Building a superpotential for a sum of two powers, one function at a time

In the continuum in three dimensions, H = −∇² + V(r) (ħ = 1, mass ½), with V(r) = r⁴ + 0.2√r. Bound the lowest level E with ℓ = 0 and with ℓ = 1 by factorizing H. Errors are relative to the kinetic energy.

Bounds are rounded outwards (lower ones down, upper ones up). Errors come from the printed numbers, unless stated otherwise.

For ℓ = 0 and any φ(r), let A = d/dr − 1/r + φ. On reduced radial functions H = A†A + L, where L = V + φ′ + 2φ/r − φ², so E ≥ inf L (Barta), as A†A ≥ 0. If the solution of Au = 0 has a finite norm and energy, it gives the upper bound ⟨L⟩. Maximizing inf L is a convex problem. Of 36 candidate terms, each step adds the one that does best and can be rounded and proved in interval arithmetic, with near ties going to the shorter formula. A few of the others, picked by rank, are compared with it, using unrounded and uncertified optima. The tables give each step's bounds, L at a few radii, and the time to round and prove the lower bound. Errors are measured from the middle of the node count's interval.

1. Alone, r leaves an error of 22%. Using r/√(4 + r²) instead would make it 1.5 times as large, and using r/(4 + r²) instead would make it 2.0 times as large. With φ = 1.5r, L = 4.5 + 0.2√r − 2.25r² + r⁴ ≥ 3.43, tightest at r ≈ 1.0. Here u = r exp(−0.75r²).
2. Adding r e^(−0.25r²) removes 85% of the error. That gain would be 96% as large with r/√(4 + r²), under 1% with √(1 + r) and under 1% with a constant. With φ = 2.5r − 1.2r e^(−0.25r²), L = 7.5 + 0.2√r − 6.25r² + r⁴ − 3.6e^(−0.25r²) + 6.6r²e^(−0.25r²) − 1.44r²e^(−0.5r²) ≥ 3.899, tightest at r ≈ 0 and 1.1. Here u = r exp(−1.25r² − 2.4e^(−0.25r²)).
3. Adding r/√(1 + r²) removes 81% of the error. That gain would be 99% as large with r/(1 + r²), 84% with r^(1/4) and 70% with 1/r. With φ = 2.64r − 1.85r e^(−0.25r²) + 0.5324r/√(1 + r²), L = 7.92 + 0.2√r − 6.9696r² + r⁴ + 1.5972/√(1 + r²) − 2.811072r²/√(1 + r²) − 0.28344976r²/(1 + r²) − 0.5324r²/(1 + r²)^(3/2) − 5.55e^(−0.25r²) + 10.693r²e^(−0.25r²) + 1.96988r²e^(−0.25r²)/√(1 + r²) − 3.4225r²e^(−0.5r²) ≥ 3.967, tightest at r ≈ 0, 0.75 and 1.4.

A validated node count gives 3.983424 < E < 3.983425, with a kinetic energy near 2.55.
step | lower | error | upper | error | L(0.2) | L(0.51) | L(0.86) | L(1.3) | L(2) | time
1 | 3.43 | 22% | 4.11 | 5.0% | 4.50 | 4.13 | 3.57 | 3.78 | 11.78 | 10 ms
2 | 3.899 | 3.3% | 3.9870 | 0.14% | 3.982 | 3.991 | 3.939 | 3.927 | 6.391 | 50 ms
3 | 3.967 | 0.64% | 3.98367 | 0.0096% | 4.028 | 3.984 | 3.970 | 3.973 | 4.730 | 0.2 s

Refitting without one term multiplies the final unrounded error by 76 (r), 14 (r e^(−0.25r²)) and 5.2 (r/√(1 + r²)).

For ℓ = 1, L = V + φ′ + 4φ/r − φ².

1. Alone, r leaves an error of 14%. Using r/√(25 + r²) instead would make it 1.1 times as large, and using r/(25 + r²) instead would make it 1.3 times as large. With φ = 1.7r, L = 8.5 + 0.2√r − 2.89r² + r⁴ ≥ 6.63, tightest at r ≈ 1.2. Here u = r² exp(−0.85r²).
2. Adding r/(25 + r²) removes 97% of the error. That gain would be 96% as large with r/√(25 + r²). With φ = 8r − 163.52r/(25 + r²), L = 40 + 0.2√r − 64r² + r⁴ − 817.6/(25 + r²) + 2616.32r²/(25 + r²) − 26411.7504r²/(25 + r²)² ≥ 7.295, tightest at r ≈ 0 and 1.3. Here u = r² (25 + r²)^(81.76) exp(−4r²).
3. Adding 1/r removes 43% of the error. That gain would be about as large with r e^(−25r²). With φ = 8.06r − 165.23r/(25 + r²) + 0.000007/r, L = 0.000020999951/r² + 40.29988716 + 0.2√r − 64.9636r² + r⁴ − 826.14768678/(25 + r²) + 2663.5076r²/(25 + r²) − 26970.4929r²/(25 + r²)² ≥ 7.304, tightest at r ≈ 1.1.

A validated node count gives 7.31616956 < E < 7.31616957, with a kinetic energy near 4.76.
step | lower | error | upper | error | L(0.3) | L(0.75) | L(1.1) | L(1.5) | L(2) | time
1 | 6.63 | 14% | 7.49 | 3.7% | 8.36 | 7.36 | 6.68 | 7.30 | 13.22 | 10 ms
2 | 7.295 | 0.44% | 7.316205 | 0.00074% | 7.380 | 7.341 | 7.303 | 7.301 | 7.341 | 60 ms
3 | 7.304 | 0.26% | 7.3161757 | 0.00013% | 7.342 | 7.322 | 7.305 | 7.323 | 7.343 | 0.2 s

These factorizations alone put the excitation energy between 3.320 and 3.350.